Ground state of 9 particles with the inverse-cube repulsion 1/r³ on a spherical cap

9 identical classical particles lie on the part z ≥ 1/2 of the sphere ρ² + z² = 1 (ρ is the distance from the z axis). Each of the 36 pairs adds v = 1/r³, with r the straight-line distance. Enclose the lowest energy E₀ over all configurations.

Bounds, including the cost of any other n, are rounded outwards (lower ones down, upper ones up). Gaps come from the printed bounds, and shares of the gap are rounded so that they add up.

The tangent in r² at r = 1.3 gives v ≥ 1.1379 − 0.404r² (rounded outwards). All points lie in a ball of squared radius 0.75, so Σ_pairs r² ≤ 60.75, and E₀ ≥ 16.4. A regular 9-gon at ρ = 0.86 has the distances 0.588, 1.106, 1.49, 1.694. Unrounded, they give v = 4.91, 0.740, 0.303, 0.206, so E₀ ≤ 55.5.

The best of 600 numerical descents (point group Cs), with its particles grouped by place on the meridian, and with distances and energies from the unrounded positions:
particles | ρ | z | azimuths φ (°) | nearest r | Σv within
2 | 0.337 | 0.941 | 139 322 | 0.674 | 3.263
7 | 0.866 | 0.5 | 0 50 101 154 206 255 306 | 0.7 to 0.74 | 20.835
Pairs between rows add 17.960. The total, verified and rounded up, gives E₀ ≤ 42.058.

Let K(x, x′) = Σ_m K_m(s, s′) cos m(φ − φ′), s being the place on the meridian. If each K_m is a positive semidefinite form in a few functions of s, then Σ_ij K, with i = j included, is a sum of squares. Subtracting it and sharing the one-body terms among the pairs gives E₀ ≥ 36 min [v − 2K(x, x′) + W(x) + W(x′)] with W = −K(x, x)/8. With functions adapted to the trial configuration above, a semidefinite program picks K at sampled positions, and the minimum is then bounded rigorously on small cells that cover all positions. Its dual, the relaxed optimum, is a pair distribution that no configuration need have. The table gives its (uncertified) particle count and mean z in zones cut midway between the rows above. Gaps are relative to 9a|v′(a)| = 69.7, with a = 0.729 the median nearest distance.
functions for m = 0, 1, … | relaxed optimum | lower bound | gap | seconds
3 1 1 | 0.01 at 0.92, 8.99 at 0.5 | 26.8 | 22% | 4.2
4 2 1 1 | 1 at 1, 8 at 0.5 | 34.32 | 11% | 4.3
5 3 2 2 1 1 1 | 1.86 at 0.94, 7.14 at 0.5 | 41.726 | 0.48% | 5.8
6 5 4 3 3 2 2 1 1 1 | 1.83 at 0.95, 7.17 at 0.5 | 41.905 | 0.22% | 8.6
8 6 6 5 5 4 4 3 3 2 2 1 1 1 | 1.94 at 0.94, 7.06 at 0.5 | 41.958 | 0.14% | 6.5

A harmonic costs nothing on a thin ring where its own sum vanishes. On the trial's largest row, the unrounded angles give Σ_ij cos m(φ − φ′) = 0.0005, 0.02, 0.003, 0.005, 0.13, 0.02, 48.4, 0.03, 0.46, 0.03, 0.03, 0.69, 0.1 for m = 1 to 13. Of the best kernel's gap of 0.100 (with shares from unrounded values), 70% is the trial's Σ_ij K, led by m = 2 (37%), m = 5 (17%), m = 12 (5%) and m = 9 (4%). Passing from sampled positions to whole cells loses 15%, and the rest is pairs above the minimum.

The number n of particles with z > cos(7π/32) ≈ 0.773 is 2 in the trial and 1.94 in the best kernel's relaxed optimum. Once n is fixed, pairs with two, one or no particles there can have separate minima. For n = 2 a new kernel gives 1 × 1.091084 + 14 × 1.199427 + 21 × 1.146751 ≥ 41.964. One more kernel is made for n = 0 to 1 together and one for n = 3 to 9 together (18 s in all), and each n takes the best bound from any kernel, the earlier ones included:
n | E, at least
0 | 51.072
1 | 42.543
2 | 41.964
3 | 45.099
4 | 48.732
5 to 9 | 52.482
Every ground state thus has n = 2, and any other n costs at least 0.48 more. In all, 41.964 ≤ E₀ ≤ 42.058, a gap of 0.13% against the tangent's 37%.